How much do the electrons of W²⁶⁺ repel?

W²⁶⁺ (cadmium-like tungsten) has 48 electrons and a fixed nucleus, with H = Σᵢ(−½∇ᵢ² − 74/rᵢ) + W (continuum, nonrelativistic, atomic units), where W sums 1/rᵢⱼ over 1128 pairs. Bound ⟨W⟩ and ⟨Σ1/rᵢ⟩ in an exact ground state, of energy E.

Bounds are rounded outwards (lower ones down, upper ones up). The gap and percentages come from the printed numbers.

The Hartree–Fock determinant [Kr] 4d¹⁰ 4f² ³H gives E ≤ −14985. So for any number t, a lower bound L on H + tW gives, in the ground state, t⟨W⟩ ≥ L − E ≥ L + 14985. Smearing the 48 electrons to Gaussians of width s lowers their repulsion, and their difference from a screening charge (charges q shaped like exp(−r²/a²)) has a positive Coulomb energy. Dropping that square gives Onsager's inequality W ≥ Σᵢu(rᵢ) − D, with u(r) = maxₛ[Σq erf(r/√(a² + s²))/r − 1/(√(2π)s)] and D = ΣΣqq′/√(π(a² + a′²)). That leaves independent electrons, whose lowest levels we add up. At t = 0, (q, a) = (1.7, 0.02), (5.6, 0.056), (15.7, 0.14), (24.8, 0.38) gives D ≤ 4298.59 (the unrounded sum of self-energies near 57.6, 223, 702, 646 and cross terms near 181, 213, 125, 658, 408, 1085). At a few radii, with one term for each Gaussian and the smeared electron's self-energy last, adding the terms as rounded:

r | best s | u(r) | screened charge 74 − ru
0.01 | 0.014 | 74 + 108 + 126 + 74 − 28 = 354 | 70.5
0.02 | 0.016 | 62 + 104 + 125 + 74 − 25 = 340 | 67.2
0.05 | 0.025 | 33.1 + 84.1 + 119.6 + 73.1 − 16.0 = 293.9 | 59.3
0.1 | 0.039 | 17.0 + 53.9 + 105.1 + 71.6 − 10.2 = 237.4 | 50.3
0.2 | 0.067 | 8.5 + 28.0 + 73.1 + 66.5 − 6.0 = 170.1 | 40.0
0.5 | 0.16 | 3.40 + 11.20 + 31.37 + 45.32 − 2.49 = 88.80 | 29.6
1 | 0.39 | 1.70 + 5.60 + 15.69 + 24.57 − 1.02 = 46.54 | 27.5

Lower bounds on the filled levels of −½∇² − 74/r + u are 1s² −2399.63, 2s² −426.38, 2p⁶ −411.54, 3s² −124.26, 3p⁶ −117.18, 3d¹⁰ −103.64, 4s² −48.68, 4p⁶ −45.57, 4d¹⁰ −39.83, 4f² −32.42, so E ≥ −10943.18 − 4298.59 ≥ −15242. That gap, 257 or 1.7% of the upper bound's size, gets divided by t, so t can't be small, while a large t distorts the atom.

The ground state's kinetic energy is |E| (virial theorem), so rescaling it gives the sharper 2|E| − t⟨W⟩ ≤ 2√(|E||L|). As |E| − √(|E||L|) grows with |E| here, 14985 may stand for |E|. The table shows both versions.

t | L | ⟨W⟩, plain | ⟨W⟩, rescaled
−1 | −19851 | ≤ 4866 | ≤ 4525
−0.95 | −19591 | ≤ 4849 | ≤ 4525
−0.7 | −18336 | ≤ 4788 | ≤ 4546
−0.5 | −17387 | ≤ 4804 | ≤ 4626
−0.3 | −16490 | ≤ 5017 | ≤ 4897
−0.15 | −15851 | ≤ 5774 | ≤ 5693
0.1 | −14854 | ≥ 1310 | ≥ 1312
0.2 | −14480 | ≥ 2525 | ≥ 2546
0.3 | −14122 | ≥ 2876 | ≥ 2919
0.5 | −13455 | ≥ 3060 | ≥ 3142
0.7 | −12858 | ≥ 3038 | ≥ 3154
1 | −12125 | ≥ 2860 | ≥ 3011

At t = −1, the repulsion is gone, and L = −74²(2/2 + 8/8 + 18/18 + 20/32). Hence ⟨W⟩ ≤ 2(14985 − √(14985 × 19851))/(−1) ≤ 4525.

At t = 0.7, with u and D multiplied by 1.7, (q, a) = (2.1, 0.022), (7, 0.068), (18.5, 0.2), (16.8, 0.74) gives 1.7D ≤ 5157.52 (the unrounded sum of self-energies near 136, 489, 1161, 259 and cross terms near 395, 370, 91.4, 1176, 304, 778) and, per electron, the lower bounds 1s² −2250.81, 2s² −321.65, 2p⁶ −299.87, 3s² −57.06, 3p⁶ −48.10, 3d¹⁰ −31.10, 4s² −7.28, 4p⁶ −4.47, 5s² −0.05, 4d¹⁰ −0.04, so H + tW ≥ −7699.74 − 5157.52 ≥ −12858. Hence ⟨W⟩ ≥ 2(14985 − √(14985 × 12858))/0.7 ≥ 3154.

So 3154 ≤ ⟨W⟩ ≤ 4525, around the determinant's 4140. The width is 33% of that value and 5.3 times the energy gap, and rescaling removed 21% of the plain interval. The virial theorem also gives 74⟨Σ1/rᵢ⟩ = ⟨W⟩ + 2|E|, so ⟨Σ1/rᵢ⟩ is between (3154 + 29970)/74 ≥ 447 and (4525 + 30484)/74 ≤ 474. The determinant has 2 × 73.5 + 2 × 17.2 + 6 × 17.3 + 2 × 6.7 + 6 × 6.6 + 10 × 6.5 + 2 × 3.1 + 6 × 3.0 + 10 × 2.9 + 2 × 2.6 ≈ 462, subshell by subshell. The ratio of repulsion to nuclear attraction, ⟨W⟩/(⟨W⟩ + 2|E|), lies between 0.093 and 0.132.